Low levels of the Cornell potential for bottom–charm mesons, bounded by tangent power laws

In the continuum in three dimensions, H = −0.4∇² + V(r), in GeV and GeV⁻¹, for a reduced mass of 1.25, with V(r) = −0.4/r + 0.15r. A level (n,ℓ) has n radial nodes and angular momentum ℓ. Bound (0,0), (0,1), (0,2), (1,1), (0,3), (2,0), (1,2), (0,4) and (2,1), with errors relative to each level's kinetic energy.

Bounds are rounded outwards (lower ones down, upper ones up). Errors and gaps come from the printed numbers.

Here V′ = 0.4/r² + 0.15 is positive, and V″ = −0.8/r³. If V is a convex function of h(r), each tangent c + a h lies below V and bounds every level from below, by min–max. Concavity gives upper bounds. Any contact radius t is valid. The tables round the best t, and give the tangent's a and c, the level in the potential a h, and the bound that results. Errors are measured from the middle of the node count's intervals, in the last table.

For h = −1/r, rV″ + 2V′ = 0.3 is positive, so V is convex in h. Then a = 0.4 + 0.15t² and c = 0.3t. The Coulomb levels give E ≥ c − 0.625a²/N², with N = n + ℓ + 1. This is best where t³V′ = 0.4t + 0.15t³ equals 0.8N².
level | N | t | a | c | level of a h | lower | error
(0,0) | 1 | 1.26 | 0.6381 | 0.3780 | −0.2545 | 0.123 | 27%
(0,1) | 2 | 2.5 | 1.3375 | 0.7500 | −0.2795 | 0.470 | 25%
(0,2) | 3 | 3.4 | 2.134 | 1.0200 | −0.3162 | 0.703 | 19%
(1,1) | 3 | 3.4 | 2.134 | 1.0200 | −0.3162 | 0.703 | 50%
(0,3) | 4 | 4.2 | 3.046 | 1.2600 | −0.3624 | 0.897 | 16%
(2,0) | 3 | 3.4 | 2.134 | 1.0200 | −0.3162 | 0.703 | 70%
(1,2) | 4 | 4.2 | 3.046 | 1.2600 | −0.3624 | 0.897 | 41%
(0,4) | 5 | 4.9 | 4.0015 | 1.4700 | −0.4003 | 1.069 | 13%
(2,1) | 4 | 4.2 | 3.046 | 1.2600 | −0.3624 | 0.897 | 62%

For h = r², rV″ − V′ = −1.2/r² − 0.15 is negative, so V is concave in h. Then a = 0.2/t³ + 0.075/t and c = 0.075t − 0.6/t. The oscillator gives E ≤ c + M√(0.4a), with M = 4n + 2ℓ + 3. This is best where t³V′ = 0.4t + 0.15t³ equals 0.2M².
level | M | t | a | c | level of a h | upper | error
(0,0) | 3 | 1.91 | 0.06797 | −0.1709 | 0.4947 | 0.324 | 42%
(0,1) | 5 | 2.9 | 0.03406 | 0.0106 | 0.5836 | 0.595 | 18%
(0,2) | 7 | 3.8 | 0.023382 | 0.1271 | 0.6770 | 0.805 | 11%
(1,1) | 9 | 4.6 | 0.01836 | 0.2146 | 0.7713 | 0.986 | 24%
(0,3) | 9 | 4.6 | 0.01836 | 0.2146 | 0.7713 | 0.986 | 7.7%
(2,0) | 11 | 5.3 | 0.015494 | 0.2843 | 0.8660 | 1.151 | 33%
(1,2) | 11 | 5.3 | 0.015494 | 0.2843 | 0.8660 | 1.151 | 18%
(0,4) | 11 | 5.3 | 0.015494 | 0.2843 | 0.8660 | 1.151 | 6.1%
(2,1) | 13 | 5.9 | 0.0136857 | 0.3408 | 0.9618 | 1.303 | 25%

For h = r, V″ = −0.8/r³ is negative, so V is concave in h. Then a = 0.4/t² + 0.15 and c = −0.8/t. By scaling, E ≤ c + 0.4ε(2.5a)^(2/3), where ε is a node-count bound for −∇² + r.
level | ε | t | a | c | level of a h | upper | error
(0,0) | 2.3382 | 1.76 | 0.2791 | −0.4545 | 0.7358 | 0.282 | 28%
(0,1) | 3.3613 | 2.8 | 0.20102 | −0.2857 | 0.8499 | 0.565 | 7.9%
(0,2) | 4.2482 | 3.7 | 0.17922 | −0.2162 | 0.9950 | 0.779 | 3.3%
(1,1) | 4.8845 | 4.3 | 0.17163 | −0.1860 | 1.1115 | 0.926 | 8.7%
(0,3) | 5.051 | 4.5 | 0.169753 | −0.17778 | 1.14097 | 0.9632 | 1.8%
(2,0) | 5.5206 | 4.9 | 0.16666 | −0.1633 | 1.2319 | 1.069 | 15%
(1,2) | 5.6298 | 5 | 0.16600 | −0.1600 | 1.2529 | 1.093 | 4.6%
(0,4) | 5.7945 | 5.2 | 0.164793 | −0.15385 | 1.28330 | 1.1295 | 1.1%
(2,1) | 6.2077 | 5.6 | 0.16276 | −0.1429 | 1.3635 | 1.221 | 7.4%

A validated node count gives the true levels. They are shown with the gap between the best bounds above, the uncertified kinetic energy and mean radius, and the local power 1 + rV″/V′ there:
level | E between | envelope gap | ⟨T⟩ | ⟨r⟩ | power
(0,0) | 0.2013 and 0.2014 | 55% | 0.291 | 1.64 | 0.004
(0,1) | 0.5418 and 0.5419 | 33% | 0.292 | 2.78 | 0.49
(0,2) | 0.7678 and 0.7679 | 23% | 0.336 | 3.68 | 0.67
(1,1) | 0.8927 and 0.8928 | 58% | 0.383 | 4.25 | 0.74
(0,3) | 0.95649 and 0.95650 | 17% | 0.383 | 4.47 | 0.76
(2,0) | 1.0060 and 1.0061 | 84% | 0.434 | 4.80 | 0.79
(1,2) | 1.0732 and 1.0733 | 46% | 0.425 | 4.99 | 0.81
(0,4) | 1.12486 and 1.12487 | 14% | 0.430 | 5.18 | 0.82
(2,1) | 1.1865 and 1.1866 | 69% | 0.467 | 5.51 | 0.84

Of the eight steps between these levels in order of energy, the envelopes prove (0,0) < (0,1) and (0,1) < (0,2). Convexity in −1/r itself (Baumgartner–Grosse–Martin) puts (1,1) above (0,2), (2,0) above (1,1), (1,2) above (0,3) and (2,1) above (1,2), in fact by 0.12, 0.11, 0.12 and 0.11. Concavity in r² puts (1,1) below (0,3), (2,0) below (1,2) and (1,2) below (0,4), in fact by 0.064, 0.067 and 0.052.